CH₃ torsion in 3-bromo-1-butyne: the A–E splitting

The CH₃ group of 3-bromo-1-butyne (SMILES C#CC(C)Br) turns about its C–C bond. In cm⁻¹, on 2π-periodic functions,

H = −5.3 d²/dφ² + V, V = 1492(1 − cos 3φ)/2 + 11(1 − cos 6φ)/2.

V was fitted to MP2/def2-TZVP energies along a relaxed scan, and F = 5.3 comes from the reduced moment of inertia; the rounded numbers define H.

H mixes the waves exp(imφ) only within a class of m modulo 3. Let E_A and E_E be the lowest levels for m ≡ 0 and m ≡ 1, and bound δ = E_E − E_A. All claims are about this model, not about experiment.

Bounds, including derived ones, are rounded outwards (lower ones down, upper ones up). Widths, ratios and the difference of two Ritz values come from the printed numbers.

With c = cos 3φ, V = 757 − 746c − 11c² ≥ 0. The positive function exp(bc) has local energy Hψ/ψ = V + 47.7(bc − b²(1 − c²)). At b = 2.7 that is 409.267 − 617.21c + 336.733c², least at c = 0.916, so by Barta's inequality both levels are at least 126.44.

In plane waves the diagonal is 5.3m² + 751.5, and m is coupled to m ± 3 by −373 and to m ± 6 by −2.75. For E_E keep the 7 waves m = −8, −5, −2, 1, 4, 7, 10, whose diagonal entries are 1090.7, 884, 772.7, 756.8, 836.3, 1011.2, 1281.5. The lowest eigenvector of this block is about (0.134, 0.339, 0.542, 0.584, 0.427, 0.213, 0.070), and gives E_E ≤ 135.18.

Since V ≥ 0 and E_E ≤ 135.2, on the omitted waves H − E_E is at least the diagonal matrix 5.3m² − 135.2, which is 506.1 at m = −11, 760.5 at m = 13, 903.6 at m = −14 and 1221.6 at m = 16, and larger beyond. Eliminating them (a Schur complement) therefore takes at most Σₘ H_am H_mb/(5.3m² − 135.2) from the block, as a matrix in a and b. The corners lose 373²/506.1 + 2.75²/903.6 = 274.91 at m = −8 and 373²/760.5 + 2.75²/1221.6 = 182.95 at m = 10; the off-diagonal entries beside them lose 2.03 and 1.35, and the diagonal loses 0.0149 at m = −5 and 0.00994 at m = 7. With 126.37 subtracted from its diagonal, the lowered block has the positive pivots 689.4, 553.6, 393.0, 272.8, 192.8, 148.4, 0.72. So E_E ≥ 126.37.

Keeping more waves of least |m| in each class gives (fewer than 3 do not bound δ, and are left out):

waves | E_A | E_E | δ | width/final δ | time
3 | ≤ 246.0 | ≤ 250.5 | no bound | – | 3 ms
5 | [41, 153] | [−93, 155] | [−246, 114] | 7.0×10⁸ | 20 ms
7 | [128.62, 134.50] | [126.37, 135.18] | [−9, 7] | 3.1×10⁷ | 30 ms
9 | [131.92, 132.21] | [131.83, 132.29] | [−0.38, 0.37] | 1500000 | 40 ms
11 | [132.0388, 132.0482] | [132.036, 132.053] | [−0.013, 0.015] | 54000 | 60 ms
13 | [132.04175, 132.04195] | [132.04169, 132.04210] | [−0.00026, 0.00035] | 1200 | 80 ms
15 | [132.0417993, 132.0418021] | [132.0417991, 132.0418053] | [−3.0×10⁻⁶, 6.0×10⁻⁶] | 17 | 100 ms
17 | [132.041799897, 132.041799924] | [132.041800407, 132.041800473] | [4.83×10⁻⁷, 5.76×10⁻⁷] | 0.18 | 200 ms
19 | [132.04179990196, 132.04179990214] | [132.04180041857, 132.04180041906] | [5.1643×10⁻⁷, 5.1710×10⁻⁷] | 0.0013 | 200 ms
21 | [132.0417999019867, 132.0417999019876] | [132.0418004186425, 132.0418004186451] | [5.166549×10⁻⁷, 5.166584×10⁻⁷] | 6.8×10⁻⁶ | 300 ms

With 3 waves the omitted floor, 190.8 at |m| = 6, is not above the rounded upper bound 246, so E_A has no Schur bound. Barta's bound misses E_A by 5.6, or 1.1×10⁷ times δ, and the Schur bound overtakes it with 7 waves. The two levels' brackets separate with 17 waves. The difference of two Ritz values is no bound: with 15 waves it is 3.2×10⁻⁶. For 3-bromo-1-butyne the splitting is 15.488 to 15.490 kHz, 9.75×10⁻⁸ of the free rotor's value 5.3 cm⁻¹.

Changing one thing at a time:

change | waves | E_A | δ | lower end/5.166549×10⁻⁷
CD₃ (F = 2.69) | 27 | [94.754, 94.755] | [5.062×10⁻¹¹, 5.063×10⁻¹¹] | 9.80×10⁻⁵
CT₃ (F = 1.82) | 33 | [78.185, 78.186] | [5.103×10⁻¹⁴, 5.104×10⁻¹⁴] | 9.88×10⁻⁸
cos 6φ term dropped | 21 | [130.33, 130.34] | [5.58039×10⁻⁷, 5.58042×10⁻⁷] | 1.08
coefficient 1492 lowered to 1300 | 19 | [123.26, 123.27] | [2.052×10⁻⁶, 2.053×10⁻⁶] | 3.97
coefficient 1492 raised to 1700 | 23 | [140.94, 140.95] | [1.267×10⁻⁷, 1.268×10⁻⁷] | 0.245

Without the term in cos 6φ H is Mathieu's operator with q = 1492/47.7 ≈ 31.2788. The deep-well formula 286.2·√(2/π)·q^(3/4)·exp(−4√q) gives 5.814×10⁻⁷, which is 1.04 times the certified 5.58039×10⁻⁷.

Gaps and ratios use the printed bounds unless stated. Intermediate decimals and uncertified values are each rounded from full precision. The final splitting is the row with 21 waves.